Energy bounds for the spin-1 XX chain with bonds from the substitution A → AB, B → AAAB

An infinite chain has spins Sₙ of length 1 (ħ = 1). A bond of type A adds SˣₙSˣₙ₊₁ + SʸₙSʸₙ₊₁ to H, and one of type B adds 0.5 (SˣₙSˣₙ₊₁ + SʸₙSʸₙ₊₁). The letters are those of the infinite word that A → AB, B → AAAB generates. Bound the ground-state energy per site, e.

Bounds are rounded outwards (lower ones down, upper ones up). Gaps come from the printed bounds.

The word begins ABAAABABABABAAABABAAABAB. The letter counts transform by [[1, 3], [1, 1]], with leading eigenvalue 1 + √3, so A and B have frequencies (3 − √3)/2 and (−1 + √3)/2. Counting longer words in the substituted ones gives theirs likewise. Share each term equally among the windows of three spins that hold it. H is the sum of the windows' operators, so e is at least the mean of their lowest levels.

bonds | frequency | operator | lowest level
AA | 2 − √3 | 0.5 (Sˣ₁Sˣ₂ + Sʸ₁Sʸ₂) + 0.5 (Sˣ₂Sˣ₃ + Sʸ₂Sʸ₃) | −√6/2 ≈ −1.2247
AB | (−1 + √3)/2 | 0.5 (Sˣ₁Sˣ₂ + Sʸ₁Sʸ₂) + 0.25 (Sˣ₂Sˣ₃ + Sʸ₂Sʸ₃) | −0.9248
BA | (−1 + √3)/2 | 0.25 (Sˣ₁Sˣ₂ + Sʸ₁Sʸ₂) + 0.5 (Sˣ₂Sˣ₃ + Sʸ₂Sʸ₃) | −0.9248

So e ≥ −1.0052.

On four spins equal shares give −0.9822. Shares may depend on the word, if they still add up along the chain. These optimized and rounded ones do better:

bonds | frequency | operator | lowest level
AAA | (2 − √3)/2 | 0.25 (Sˣ₁Sˣ₂ + Sʸ₁Sʸ₂) + 0.5 (Sˣ₂Sˣ₃ + Sʸ₂Sʸ₃) + 0.25 (Sˣ₃Sˣ₄ + Sʸ₃Sʸ₄) | −1.1764
AAB | (2 − √3)/2 | 0.25 (Sˣ₁Sˣ₂ + Sʸ₁Sʸ₂) + 0.75 (Sˣ₂Sˣ₃ + Sʸ₂Sʸ₃) + 0.25 (Sˣ₃Sˣ₄ + Sʸ₃Sʸ₄) | −1.4776
ABA | (−1 + √3)/2 | 0 | 0
BAA | (2 − √3)/2 | 0.25 (Sˣ₁Sˣ₂ + Sʸ₁Sʸ₂) + 0.75 (Sˣ₂Sˣ₃ + Sʸ₂Sʸ₃) + 0.25 (Sˣ₃Sˣ₄ + Sʸ₃Sʸ₄) | −1.4776
BAB | (−3 + 2√3)/2 | 0.25 (Sˣ₁Sˣ₂ + Sʸ₁Sʸ₂) + Sˣ₂Sˣ₃ + Sʸ₂Sʸ₃ + 0.25 (Sˣ₃Sˣ₄ + Sʸ₃Sʸ₄) | −1.7885

So e ≥ −0.9686.

On five spins equal shares give −0.9647. These optimized and rounded ones do better:

bonds | frequency | operator | lowest level
AAAB | (2 − √3)/2 | 0.25 (Sˣ₁Sˣ₂ + Sʸ₁Sʸ₂) + 0.45 (Sˣ₂Sˣ₃ + Sʸ₂Sʸ₃) + 0.45 (Sˣ₃Sˣ₄ + Sʸ₃Sʸ₄) + 0.1 (Sˣ₄Sˣ₅ + Sʸ₄Sʸ₅) | −1.4451
AABA | (2 − √3)/2 | 0.05 (Sˣ₁Sˣ₂ + Sʸ₁Sʸ₂) + 0.15 (Sˣ₂Sˣ₃ + Sʸ₂Sʸ₃) + 0.15 (Sˣ₃Sˣ₄ + Sʸ₃Sʸ₄) + 0.15 (Sˣ₄Sˣ₅ + Sʸ₄Sʸ₅) | −0.5813
ABAA | (2 − √3)/2 | 0.15 (Sˣ₁Sˣ₂ + Sʸ₁Sʸ₂) + 0.15 (Sˣ₂Sˣ₃ + Sʸ₂Sʸ₃) + 0.15 (Sˣ₃Sˣ₄ + Sʸ₃Sʸ₄) + 0.05 (Sˣ₄Sˣ₅ + Sʸ₄Sʸ₅) | −0.5813
ABAB | (−3 + 2√3)/2 | 0.15 (Sˣ₁Sˣ₂ + Sʸ₁Sʸ₂) + 0.2 (Sˣ₂Sˣ₃ + Sʸ₂Sʸ₃) + 0.35 (Sˣ₃Sˣ₄ + Sʸ₃Sʸ₄) + 0.05 (Sˣ₄Sˣ₅ + Sʸ₄Sʸ₅) | −0.8775
BAAA | (2 − √3)/2 | 0.1 (Sˣ₁Sˣ₂ + Sʸ₁Sʸ₂) + 0.45 (Sˣ₂Sˣ₃ + Sʸ₂Sʸ₃) + 0.45 (Sˣ₃Sˣ₄ + Sʸ₃Sʸ₄) + 0.25 (Sˣ₄Sˣ₅ + Sʸ₄Sʸ₅) | −1.4451
BABA | (−3 + 2√3)/2 | 0.05 (Sˣ₁Sˣ₂ + Sʸ₁Sʸ₂) + 0.35 (Sˣ₂Sˣ₃ + Sʸ₂Sʸ₃) + 0.2 (Sˣ₃Sˣ₄ + Sʸ₃Sʸ₄) + 0.15 (Sˣ₄Sˣ₅ + Sʸ₄Sʸ₅) | −0.8775

So e ≥ −0.9503.

From above, cut the chain into blocks in symmetrized ground states, so that cut bonds average to zero. For example, open blocks have ground energies −1.414 for A, −0.707 for B, −3.575 for AAA, −2.956 for AAB, −3.086 for ABA and −2.353 for BAB. Optimized cuts give e ≤ −0.707 for blocks of up to 2 spins, −0.819 for 4, −0.859 for 6, −0.875 for 8 and −0.884 for 10. With up to six, the main blocks are AAABA (51% of the spins), ABAAA (29%) and ABABA (15%). After 7 substitutions A and B become blocks of 896 and 1552 spins that tile the chain with the frequencies of A and B. On them, matrix-product states of bond dimension 16 have energies of at most −825.45 and −1430.14, so the mean energy over the mean length gives e ≤ −0.921.

In the optimized lower bounds below, each window may pass to the next any operator on their common spins, which can beat the shares printed above. A gap is the distance to −0.921, as a fraction of |e| ≈ 0.921.

spins | words | equal shares | gap | optimized | gap | time
3 | 3 | −1.0052 | 9.1% | −0.995 | 8.0% | 0.2 s
4 | 5 | −0.9822 | 6.6% | −0.966 | 4.9% | 0.7 s
5 | 6 | −0.9647 | 4.7% | −0.945 | 2.6% | 8 s

Hence −0.945 ≤ e ≤ −0.921. The lower bound comes from the optimized windows of five spins in this table, by a separate certificate that is not printed.